Exact dimer ground states of a spin-(3/2, 3/2, ½) chain with one dimer and a lone spin per cell

Each cell n ∈ ℤ has spins aₙ, bₙ and cₙ of lengths 3/2, 3/2 and ½ (ħ = 1), in that order. With Tₙ = aₙ + bₙ,

H = D + λV, D = Σₙ 0.5 Tₙ², V = Σₙ [bₙ·Tₙ₊₁ − cₙ·Tₙ₊₁ + bₙ₊₁·Tₙ].

Singlets on these dimers have energy 0. Bracket the range −λ₋ ≤ λ ≤ λ₊ in which no state is lower.

Bounds are rounded outwards (lower ones down, upper ones up), but values after ≈ are rounded to the nearest. Percentages come from the printed bounds.

If C is a spin, or a sum of spins, outside a dimer of total spin T, and has length at most ℓ, then −r T²/2 ≤ C·T ≤ ℓ T²/2, with r = 1 for ℓ = ½ and ℓ + 1 otherwise, the triplet being the worst case. H ≥ 0 as long as each dimer's term in D pays for its terms in λV.

For λ > 0, the terms of V, grouped by dimer, obey (bₙ₋₁ + bₙ₊₁)·Tₙ − cₙ₋₁·Tₙ ≥ −(4 + 1/2) Tₙ²/2, so λ₊ ≥ 2/9. H is also the sum of the translates of

0.2 T₁² + 0.3 T₂² + λ[b₁·T₂ − c₁·T₂ + b₂·T₁],

which on a₁…b₂ first turns negative at |λ| = 0.2668 for total spin ½, 0.2296 for 3/2, 0.3173 for 5/2 and 0.4411 for 7/2 (and no sooner for any other), so λ₊ ≥ 0.229.

Any state with ⟨λV⟩ < 0 wins once |λ| > ⟨D⟩/|⟨V⟩|. Trial states that gained little or nothing are left out. As a product state that repeats every two cells, couple b₂ + a₄ (spin 3) with b₃ to total spin 3/2, pointing down, so that, for example, ⟨b₂·b₃⟩ = −3, ⟨bᶻ₂⟩ = −6/5 and ⟨bᶻ₃⟩ = 9/10; point a₁, c₂ up and c₁ down. Per cell this has ⟨D⟩ = 1029/200 and ⟨V⟩ = −228/25, so λ₊ ≤ 343/608 ≈ 0.5641. The best state of a finite run, with singlets and unpolarized lone spins elsewhere, gives λ₊ ≤ 0.4583 on a₁…b₂ (total spin 3/2) and 0.4254 on c₁…b₃ (2). Matrix-product states of bond dimension χ give λ₊ ≤ 2.3136/6.0129 ≤ 0.3848 (χ = 4), 1.1300/3.4907 ≤ 0.3238 (χ = 8), 0.5420/1.8024 ≤ 0.3008 (χ = 16) and 0.4884/1.6316 ≤ 0.2994 (χ = 32). The shares printed above for a₁…b₂ are rounded, so its optimized bound below is higher. Sharing each term among its copies in a cluster, equally or optimally, gives these lower bounds on λ₊:

best cluster tried of each length | equal shares | optimized | short of 0.2994 by | time
a₁…b₂ | 0.229 | 0.230 | 23% | 0.03 s
c₁…b₃ | 0.231 | 0.231 | 23% | 0.04 s
b₁…b₃ | 0.207 | 0.238 | 21% | 0.5 s
b₁…c₃ | 0.207 | 0.238 | 21% | 2 s

So 0.238 ≤ λ₊ ≤ 0.2994. The lower bound comes from the row b₁…b₃, and the upper from the state with χ = 32, by separate certificates that are not printed.

For λ < 0, the terms of −V, grouped by dimer, obey cₙ₋₁·Tₙ − (bₙ₋₁ + bₙ₊₁)·Tₙ ≥ −(1 + 3) Tₙ²/2, so λ₋ ≥ 1/4. H is also the sum of the translates of

(1/6) T₁² + (1/3) T₂² + λ[b₁·T₂ − c₁·T₂ + b₂·T₁],

which on a₁…b₂ first turns negative at |λ| = 0.2756 for total spin ½, 0.3141 for 3/2, 0.3715 for 5/2 and 0.4313 for 7/2 (and no sooner for any other), so λ₋ ≥ 0.275.

As a product state that repeats every cell, couple c₁ + b₂ (spin 2) with a₂ to total spin ½, pointing up, so that ⟨c₁·a₂⟩ = −9/8, ⟨a₂·b₂⟩ = −27/8, ⟨cᶻ₁⟩ = 1/4, ⟨bᶻ₂⟩ = 3/4 and ⟨aᶻ₂⟩ = −1/2. Per cell this has ⟨D⟩ = 3/8 and ⟨V⟩ = 3/4, so λ₋ ≤ 1/2. Finite runs give λ₋ ≤ 0.4448 on c₁…b₃ (total spin 0). Matrix-product states give λ₋ ≤ 2.1146/5.1673 ≤ 0.4093 (χ = 4), 1.0599/2.9995 ≤ 0.3534 (χ = 8), 0.6337/1.8871 ≤ 0.3359 (χ = 16) and 0.6206/1.8594 ≤ 0.3338 (χ = 32). The shares printed above for a₁…b₂ are rounded, so its optimized bound below is higher. Clusters give these lower bounds on λ₋:

best cluster tried of each length | equal shares | optimized | short of 0.3338 by | time
a₁…b₂ | 0.261 | 0.276 | 17% | 0.03 s
c₁…b₃ | 0.276 | 0.276 | 17% | 0.04 s
b₁…b₃ | 0.257 | 0.288 | 14% | 0.5 s
b₁…c₃ | 0.257 | 0.288 | 14% | 2 s

So 0.288 ≤ λ₋ ≤ 0.3338. The lower bound comes from the row b₁…b₃, and the upper from the state with χ = 32, by separate certificates that are not printed.